Bottom of the lowest band, from local energies, in a hexagonal lattice with space group P6₃/m

A particle in the infinite continuum has H = −∇² + V, where

V = −2.5 C₁ + 1.5 C₂
C₁ = [sin x − sin y − sin(x − y)] sin z
C₂ = [sin(2x − y) − sin(x − 2y) − sin(x + y)] sin z

The coordinates are the phases bᵢ·r of the cell's reciprocal basis, so ∇² = ∂x² + ∂x∂y + ∂y² + 0.5∂z², with energies in units of ħ²b₁²/2m. Reciprocal vectors G = (h, j, l) have integer entries, and |G|² = h² + hj + j² + 0.5l². Bound the least energy E₀, which is measured from V's mean.

Bounds are rounded outwards (lower ones down, upper ones up). Percentages come from the printed numbers.

Term by term V ≥ −(2.5×3 + 1.5×3) = −12, and subdividing the cell proves V ≥ v = −6.5. To improve on E₀ ≥ −6.5, write H = (∇ + ∇S)†·(∇ + ∇S) + ε, with S real and periodic. Here ε = V + ∇²S − |∇S|² is the local energy of exp(−S). The first term is nonnegative and annihilates exp(−S), so min ε ≤ E₀ ≤ max ε (Barta).

Build S from C₁ and C₂. Each symmetrized wave C below has −∇²C = tC, so its coefficient in ∇Cᵢ·∇Cⱼ is that in CᵢCⱼ times (tᵢ + tⱼ − t)/2.

wave | t | size at most
C₁ | 1.5 | 3
C₂ | 3.5 | 3
C₃ = cos x + cos y + cos(x − y) | 1 | 3
C₄ = cos 2z | 2 | 1
C₅ = cos(2x − y) + cos(x − 2y) + cos(x + y) | 3 | 3
C₆ = [cos x + cos y + cos(x − y)] cos 2z | 3 | 3
C₇ = cos 2x + cos 2y + cos(2x − 2y) | 4 | 3
C₈ = [cos(2x − y) + cos(x − 2y) + cos(x + y)] cos 2z | 5 | 3
C₉ = [cos 2x + cos 2y + cos(2x − 2y)] cos 2z | 6 | 3
C₁₀ = cos(3x − y) + cos(2x − 3y) + cos(x + 2y) | 7 | 3
C₁₁ = cos(3x − 2y) + cos(2x + y) + cos(x − 3y) | 7 | 3
C₁₂ = cos 3x + cos 3y + cos(3x − 3y) | 9 | 3
C₁₃ = [cos(3x − y) + cos(2x − 3y) + cos(x + 2y)] cos 2z | 9 | 3
C₁₄ = [cos(3x − 2y) + cos(2x + y) + cos(x − 3y)] cos 2z | 9 | 3
C₁₅ = [cos 3x + cos 3y + cos(3x − 3y)] cos 2z | 11 | 3
C₁₆ = cos(4x − 2y) + cos(2x − 4y) + cos(2x + 2y) | 12 | 3
C₁₇ = [cos(4x − 2y) + cos(2x − 4y) + cos(2x + 2y)] cos 2z | 14 | 3

C₁² = 3/4 − (1/2) C₃ − (3/4) C₄ + (1/2) C₅ + (1/2) C₆ − (1/4) C₇ − (1/2) C₈ + (1/4) C₉, so |∇C₁|² = 9/8 − (1/2) C₃ − (3/8) C₄ + (1/8) C₇ + (1/2) C₈ − (3/8) C₉
C₁C₂ = −(1/4) C₁₀ + (1/4) C₁₁ + (1/4) C₁₃ − (1/4) C₁₄, so ∇C₁·∇C₂ = (1/4) C₁₀ − (1/4) C₁₁ − (1/2) C₁₃ + (1/2) C₁₄
C₂² = 3/4 − (3/4) C₄ − (1/2) C₅ + (1/2) C₈ + (1/2) C₁₂ − (1/2) C₁₅ − (1/4) C₁₆ + (1/4) C₁₇, so |∇C₂|² = 21/8 − (15/8) C₄ − C₅ + (1/2) C₈ − (1/2) C₁₂ + C₁₅ + (5/8) C₁₆ − (7/8) C₁₇

For S = s₁C₁ + s₂C₂, ε has mean −1.125 s₁² − 2.625 s₂², and its terms include C₁ times −2.5 − 1.5 s₁ and C₂ times 1.5 − 3.5 s₂.

The coefficients −5/3 and 3/7 would make ∇²S cancel V. Tuned for a term-by-term estimate, S = −0.2 C₁ + 0.24 C₂ gives
ε = −0.1962 − 2.2 C₁ + 0.66 C₂ + 0.02 C₃ + 0.123 C₄ + 0.0576 C₅ − 0.005 C₇ − 0.0488 C₈ + 0.015 C₉ + 0.024 C₁₀ − 0.024 C₁₁ + 0.0288 C₁₂ − 0.048 C₁₃ + 0.048 C₁₄ − 0.0576 C₁₅ − 0.036 C₁₆ + 0.0504 C₁₇.
The waves add up to at most 10.093 in size, so E₀ ≥ −10.29, which is no better than v.

Tuned for the true minimum, S = −0.72 C₁ + 0.2 C₂ gives
ε = −0.6882 − 1.42 C₁ + 0.8 C₂ + 0.2592 C₃ + 0.2694 C₄ + 0.04 C₅ − 0.0648 C₇ − 0.2792 C₈ + 0.1944 C₉ + 0.072 C₁₀ − 0.072 C₁₁ + 0.02 C₁₂ − 0.144 C₁₃ + 0.144 C₁₄ − 0.04 C₁₅ − 0.025 C₁₆ + 0.035 C₁₇.
Subdivision proves −3.74 ≤ ε ≤ 3.7 everywhere.

Since min ε is concave in S, it can be maximized numerically, and then proved by subdivision. The listed waves join S in order of their terms' sizes in the last ε above. The shortfall is measured from the upper end of −3.0801 ≤ E₀ ≤ −3.0800, which Ritz's method and a Schur complement give in 567 fully symmetric functions (the ground state is positive, so it has that symmetry).

waves in S | rounded coefficients of C₁, C₂ | E₀ ≥ | relative shortfall | time
C₁ and C₂ | −0.71, 0.20 | −3.74 | 21% | 0.3 s
+ C₃, C₈ | −0.83, 0.19 | −3.61 | 17% | 1.4 s
+ C₉, C₁₃, C₁₄ | −0.87, 0.25 | −3.45 | 12% | 5.7 s
+ C₄, C₅, C₇, C₁₀, C₁₁ | −0.93, 0.24 | −3.24 | 5.2% | 0.7 s
+ C₆, C₁₂, C₁₅, C₁₆, C₁₇ | −0.97, 0.25 | −3.21 | 4.2% | 0.9 s
+ 17 more from the previous row's ε | −1.1, 0.30 | −3.127 | 1.5% | 1.9 s

Second-order perturbation theory gives −2.5²×(3/4)/1.5 − 1.5²×(3/4)/3.5 ≈ −3.607, which is provably too low, by about 17% of |E₀|.

Scale V by λ, and compare the first row's bound and relative shortfall with those of the Schur complement on the 7 functions of least t, which lowers λV among the rest to a floor proved afresh for each λ. Barta's bounds use the unrounded coefficients.

λ | E₀ at most | floor of λV | rounded coefficients in S | Barta | Schur
0.25 | −0.2416 | −1.63 | −0.29, 0.080 | −0.540 (124%) | −0.2443 (1.1%)
1 | −3.0800 | −6.5 | −0.71, 0.20 | −3.74 (21%) | −3.92 (27%)
4 | −18.78 | −26 | −1.6, 0.45 | −19.69 (4.8%) | −26.3 (40%)
16 | −89.0 | −104 | −3.5, 1.00 | −90.5 (1.7%) | −118.3 (33%)

Barta's bound is the higher only at λ = 1, 4 and 16.